Driven Jaynes–Cummings model: fifth level of a sector

A doublet (σz = ±1, σ₊ = σ₋† = |↑⟩⟨↓|) couples to an untruncated oscillator a. In units of a's quantum,
H = a†a + 0.25σz + 1.5(aσ₊ + a†σ₋) + 0.25(σ₊ + σ₋).
Enclose the fifth-lowest eigenvalue E among the states that H connects to |0,↓⟩ (no quanta).

Bounds are rounded outwards (lower ones down, upper ones up). Gaps come from the printed numbers.

aσ₊ annihilates |0,↓⟩, and σ₊ and a†σ₋ alternately generate |0,↓⟩, |0,↑⟩, |1,↓⟩, |1,↑⟩, |2,↓⟩, …. In this chain d(n) = ⟨n|H|n⟩ and β(n) = ⟨n−1|H|n⟩², counting sites from 0.
|j,↓⟩: d(2j) = j − 0.25, β(2j) = 2.25j.
|j,↑⟩: d(2j+1) = j + 0.25, β(2j+1) = 0.0625.
Thus d = −0.25, 0.25, 0.75, 1.25, 1.75, 2.25, 2.75, 3.25, … and β = 0, 0.0625, 2.25, 0.0625, 4.5, 0.0625, 6.75, 0.0625, ….

For any weight q > 0, a link can lower the energy by at most qψ(n)² + (β/q)ψ(n−1)², by a completed square. So H ≥ diag R, with R(n) = d(n) − q(n) − β(n+1)/q(n+1) and q(0) = 0. For the tail, q(2j) = 0.75j and q(2j+1) = 0.625 give
R(2j) = j − 0.25 − 0.75j − 0.1 = 0.25j − 0.35,
R(2j+1) = j + 0.25 − 0.625 − 3 = j − 3.375.
Beyond site 12, R(n) ≥ R(14) = 1.4 ≥ x = 0.484, so there the pivots of H − x, eliminated inwards by p(n) = d(n) − x − β(n+1)/p(n+1), are at least q(n). From q(13) = 0.625, rounding down:
p(12): 5.266 − 0.0625/0.625 → 5.166
p(11): 4.766 − 13.5/5.166 → 2.152
p(10): 4.266 − 0.0625/2.152 → 4.236
p(9): 3.766 − 11.25/4.236 → 1.11
p(8): 3.266 − 0.0625/1.11 → 3.209
p(7): 2.766 − 9/3.209 → −0.039
p(6): 2.266 + 0.0625/0.039 → 3.868
p(5): 1.766 − 6.75/3.868 → 0.02
p(4): 1.266 − 0.0625/0.02 → −1.859
p(3): 0.766 + 4.5/1.859 → 3.186
p(2): 0.266 − 0.0625/3.186 → 0.246
p(1): −0.234 − 2.25/0.246 → −9.381
p(0): −0.734 + 0.0625/9.381 → −0.728
With four negative pivots, Sylvester's law of inertia allows at most four levels below x, so E ≥ 0.484.

Cutting the chain after site 12 can only raise each level (Ritz). At x = 0.486, rounding up:
p(12): 5.264 → 5.264
p(11): 4.764 − 13.5/5.264 → 2.2
p(10): 4.264 − 0.0625/2.2 → 4.236
p(9): 3.764 − 11.25/4.236 → 1.109
p(8): 3.264 − 0.0625/1.109 → 3.208
p(7): 2.764 − 9/3.208 → −0.041
p(6): 2.264 + 0.0625/0.041 → 3.789
p(5): 1.764 − 6.75/3.789 → −0.017
p(4): 1.264 + 0.0625/0.017 → 4.941
p(3): 0.764 − 4.5/4.941 → −0.146
p(2): 0.264 + 0.0625/0.146 → 0.693
p(1): −0.236 − 2.25/0.693 → −3.482
p(0): −0.736 + 0.0625/3.482 → −0.718
Five are negative, so E < 0.486.

Likewise, with more digits and enough sites to converge, for levels 1 to 6:
level | uncoupled | lower | upper
1 | −0.25 | −1.0986 | −1.0985
2 | 0.25 | −0.6466 | −0.6465
3 | 0.75 | −0.2147 | −0.2146
4 | 1.25 | −0.1133 | −0.1132
5 | 1.75 | 0.4854 | 0.4855
6 | 2.25 | 1.1326 | 1.1327
Levels 3 and 4 stay at least 0.101 apart.

Levels 4 to 6 have the mean spacing D ≈ 0.623. Each row is a separate certificate, whose pivots keep more digits than the worked ones.
last site kept | lower (pivots) | upper (chain cut there) | gap/D | time
4 | −1.38 (tail) | 3.65 | 8.1 | 2 ms
5 | −0.38 (tail) | 2.24 | 4.2 | 3 ms
7 | 0.31 | 2.03 | 2.8 | 3 ms
9 | 0.474 | 0.504 | 0.048 | 3 ms
12 | 0.4854529 | 0.4854620 | 1.5e-5 | 3 ms
14 | 0.485460262 | 0.485460285 | 3.7e-8 | 3 ms
(tail): set by the least R further out.

The uncertified eigenvector's largest weights are 49.2% on |3,↑⟩, 43.0% on |4,↓⟩ and 2.8% on |2,↑⟩, with ⟨a†a⟩ ≈ 3.45 and ⟨σz⟩ ≈ 0.085.